Diffusion coefficient of a generalized exclusion process with up to 2 particles a site

Each site of an infinite chain holds 0 to 2 particles. Strings of adjacent sites change at these rates:
10 ⇌ 01: 4 both ways
11 ⇌ 02: 1 both ways
20 ⇌ 11: 1 both ways
21 ⇌ 12: 3 both ways
In equilibrium the sites are independent, and 0, 1, 2 have probabilities 1/7, 2/7, 4/7. Particles are conserved, so there is no gap: if nothing else is conserved, hydrodynamics predicts that a wave of small wave number k relaxes at the rate Dk². Bound the Green–Kubo coefficient D.

Bounds are rounded outwards (lower ones down, upper ones up). Percentages come from the printed bounds, and the one after “at least” is rounded down.

The density is 10/7, and the particle number's variance per site is χ = 26/49. By the Varadhan–Spohn formula, Dχ is the infimum of ΣPc(d + δG)². The sum is over the forward moves, of probability P, rate c and particle displacement d, and δG is the change in any weighted count G of local patterns. G = 0 gives Dχ ≤ (2/49)(4) + (4/49) + (4/49) + (8/49)(3) = 40/49, so D ≤ 20/13.

Upper bounds. Let N count a pattern, with * for any site. Scaling one count optimally removes b²/A, where b = ΣPc·d·δG and A = ΣPc·δG². For G = N(12) − N(21), the flux Pc splits by (d, δG) as (1, −1): 144/2401, (1, 0): 1152/2401, (1, 1): 512/2401, (1, 2): 152/2401. The distinct gains from a pattern of up to 3 sites that contains no 0, alone or less its mirror image:
G | b | A | D ≤
N(12) | 48/343 | 992/2401 | 1.450
N(112) | 96/2401 | 0.2908 | 1.529
N(122) | 192/2401 | 0.2720 | 1.495
N(12) − N(21) | 96/343 | 1264/2401 | 1.259
N(112) − N(211) | 192/2401 | 0.1610 | 1.464
N(122) − N(221) | 384/2401 | 0.3090 | 1.383
Together, N(12) − N(21) and N(1*2) − N(2*1) have A = [[1264,−416], [−416,1248]]/2401 and b = (96/343, 0). The weights −A⁻¹b = (−126/211, −42/211) remove b·A⁻¹b, and give D ≤ 1.224.

Lower bounds. Take other reversible rates a, of either sign, on the same moves, such that forward minus backward rates in a window equal h(window less its last site) − h(window less its first). Then ΣPa·δG = 0 for every G, and Cauchy–Schwarz gives Dχ ≥ (ΣPad)²/Σ(Pa²/c).
With each rule padded to 2 sites, take a = −2 for 10→01, 3 for 11→02, 3 for 20→11, 5 for 21→12. Then h = −2[1] + 3[2], where brackets test a pattern. So Dχ ≥ (60/49)²/(422/147), and D ≥ 0.9843.
With each rule padded to 4 sites, take a = 5 for 0100→0010, 11 for 0101→0011, 2 for 0102→0012, 11 for 1100→1010, 17 for 1101→1011, 8 for 1102→1012, 2 for 2100→2010, 8 for 2101→2011, −1 for 2102→2012, 8 for 0110→0020, 11 for 0111→0021, 14 for 0112→0022, 5 for 1110→1020, 8 for 1111→1021, 11 for 1112→1022, 1 for 2110→2020, 4 for 2111→2021, 7 for 2112→2022, 8 for 0200→0110, 5 for 0201→0111, 1 for 0202→0112, 11 for 1200→1110, 8 for 1201→1111, 4 for 1202→1112, 14 for 2200→2110, 11 for 2201→2111, 7 for 2202→2112, 9 for 0210→0120, 13 for 0211→0121, 12 for 0212→0122, 13 for 1210→1120, 17 for 1211→1121, 16 for 1212→1122, 12 for 2210→2120, 16 for 2211→2121, 15 for 2212→2122. Then h = 5[*1*] + 6[*11] − 3[*12] + 8[*2*] + 3[*21] + 6[*22] − 6[1*1] + 3[1*2] + 6[11*] − 6[111] − 13[112] + 3[12*] + 7[121] − 6[122] + 3[2*1] + 7[2*2] − 3[21*] − 13[211] − 7[212] + 6[22*] − 6[221] − 13[222]. So Dχ ≥ (1310/343)²/(16087/686), and D ≥ 1.172.

Optimizing over all patterns, or all such rates, within a window:
sites | independent choices of a | D ≥ | D ≤ | seconds
2 | 2 | 0.9846 | 1.259 | <0.01
3 | 2 | 0.9846 | 1.224 | 0.01
4 | 8 | 1.172 | 1.217 | 0.1
5 | 16 | 1.182 | 1.2156 | 1
6 | 54 | 1.2061 | – | 0.6

So 1.2061 ≤ D ≤ 1.2156, a width of 0.78% of the upper bound. The uncorrelated estimate G = 0 is too high by at least 26%. With the same rates at other densities (a on 5 sites, G on 4):
density | bound from G = 0 | D ≥ | D ≤
26/103 | 2.370 | 2.187 | 2.211
14/19 | 1.622 | 1.169 | 1.225
78/43 | 2.033 | 1.928 | 1.938
666/343 | 2.550 | 2.531 | 2.533